A moment bootstrap for the spinless model with two repulsions on the two-leg ladder at n = 1/2

Spinless fermions move on an infinite one-dimensional lattice with sites A and B in each cell. Each cell's bonds, with the far end's cell offset in brackets, are of three types:
  α (legs): A–A(1), B–B(1), with t = 1, V = 1
  β (rungs): A–B, with t = 2, V = 1
  γ (farther pairs): A–B(1), B–A(1), with t = 0, V = 0.5
Each site has five bonds.

  H = Σ_bonds [−t T_ij + V q_i q_j],

with T_ij = c†_i c_j + h.c. and q_i = n_i − ½. There are n = 1/2 fermions per site, or 1 per cell, and e is the ground-state energy per site. Which families of operators raise the lower bound on e most?

Bounds on e are rounded outwards (lower ones down, upper ones up), and a tiny safety margin can shift even round values. Gaps and percentages come from the rounded bounds.

For any operators O_a, the matrix ⟨O_a† O_b⟩ is positive semidefinite. The expectation values (moments) of a ground state averaged over the symmetries of H, particle–hole included, obey this. So the least energy of all symmetric moments that do, and that have the given density, is a lower bound, which a sum of squares certifies. Sites are named by position, so B1 is site B of cell 1. The equation of motion
  [c(A1), H] = −[c(A0) + c(A2)] − 2 c(B1) + [q(A0) + q(B1) + q(A2)] c(A1) + 0.5 [q(B0) + q(B2)] c(A1)
suggests which O to try.

Positive density matrices on single bonds, kept throughout, give e ≥ −2.500001. At that optimum the amplitudes g = ⟨c†_i c_j⟩ around a site have Σg² = 3 × 0.500² + 2 × 0.000² ≈ 0.750, above Pauli's limit ⟨n⟩(1 − ⟨n⟩) = 0.500 × 0.500 ≈ 0.250. Operators are taken from windows: those of radius 0 to 7, counted in bonds, around the sites A0 B1 hold 2, 8, 12, 16, 20, 24, 28 and 32 sites. Taking as O every c_i and c†_i in the largest window gives −1.500001.

Upper bounds come from trial states. Uncorrelated sites, filled at random, have energy 0. A Hartree–Fock state with about equal densities on all sites gives e ≤ −1.124999. A matrix-product state of bond dimension 16 gives e ≤ −1.129300. A gap is the distance from a lower bound to −1.129300, relative to the energy 1.129300 gained over the uncorrelated sites.

Each round now tries every remaining family and keeps the best. One-site operators fill the window of radius 5, and the others that of radius 4, which has 46 bonds. Here a pair i, j is a bond; a triple i, j, k is any three connected sites; l is two bonds from i. Adjoints are included. The 6-site ρ is the density matrix of the sites A0 B0 A1 B1 A2 B2. A ground state also has ⟨[H, O]⟩ = 0, which is tried for number-conserving O of low degree whose equation needs no new moments. Each entry is the rise of the rounded lower bound, in percent of the distance 0.370701 from −1.500001 to the upper bound, and 0 stands for anything under 0.05.
family | new moments at first | round 1 | round 2
{n_i, c†_i c_j} | 135 | 99.7 | 0.1
c_i c_j | 52 | 95.4 | 0
q_i c_j | 175 | 99.1 | 0
q_i q_j | 71 | 67.4 | 0
c_i c_j c_k | 198 | 67.4 | 0.1
c†_i c_l | 58 | 0 | 0
c_i c_l | 32 | 0 | 0
q_i c_l | 114 | 0 | 0
6-site ρ | 80 | 99.8 | kept
⟨[H, O]⟩ = 0 | 0 | no equations | 0
Most of what {n_i, c†_i c_j} offered in round 1 is also supplied by 6-site ρ. Most of what q_i c_j offered in round 1 is also supplied by 6-site ρ.

In the ladder each row adds to those above it. The last columns are some uncertified means at one optimum. Sums and limits use their unrounded values.
added | moments | largest matrix | seconds for this solve alone | lower bound | gap | T_ij on α | q_i q_j on α | T_ij on β | q_i q_j on γ | Σg² | Pauli's limit
bonds only | 5 | 2 | <0.1 | −2.500001 | 121% | 1.000 | −0.250 | 1.000 | −0.250 | 0.750 | 0.250
c_i | 19 | 32 | <0.1 | −1.500001 | 33% | 0.081 | −0.250 | 0.919 | −0.250 | 0.214 | 0.250
6-site ρ | 99 | 32 | <0.1 | −1.129996 | 0.062% | 0.002 | −0.021 | 0.992 | 0.021 | 0.246 | 0.250
{n_i, c†_i c_j} | 217 | 117 | 0.4 | −1.129492 | 0.017% | 0.003 | −0.018 | 0.992 | 0.018 | 0.246 | 0.250
all the others at once | 1101 | 227 | 6 | −1.129392 | 0.0081% | 0.002 | −0.018 | 0.994 | 0.018 | 0.247 | 0.250

From the bound −1.129492 after round 2, leaving out 6-site ρ costs 0.000773; {n_i, c†_i c_j} costs 0.000504; c_i costs next to nothing.

Result: −1.129392 ≤ e ≤ −1.129300, a gap of 0.0081%.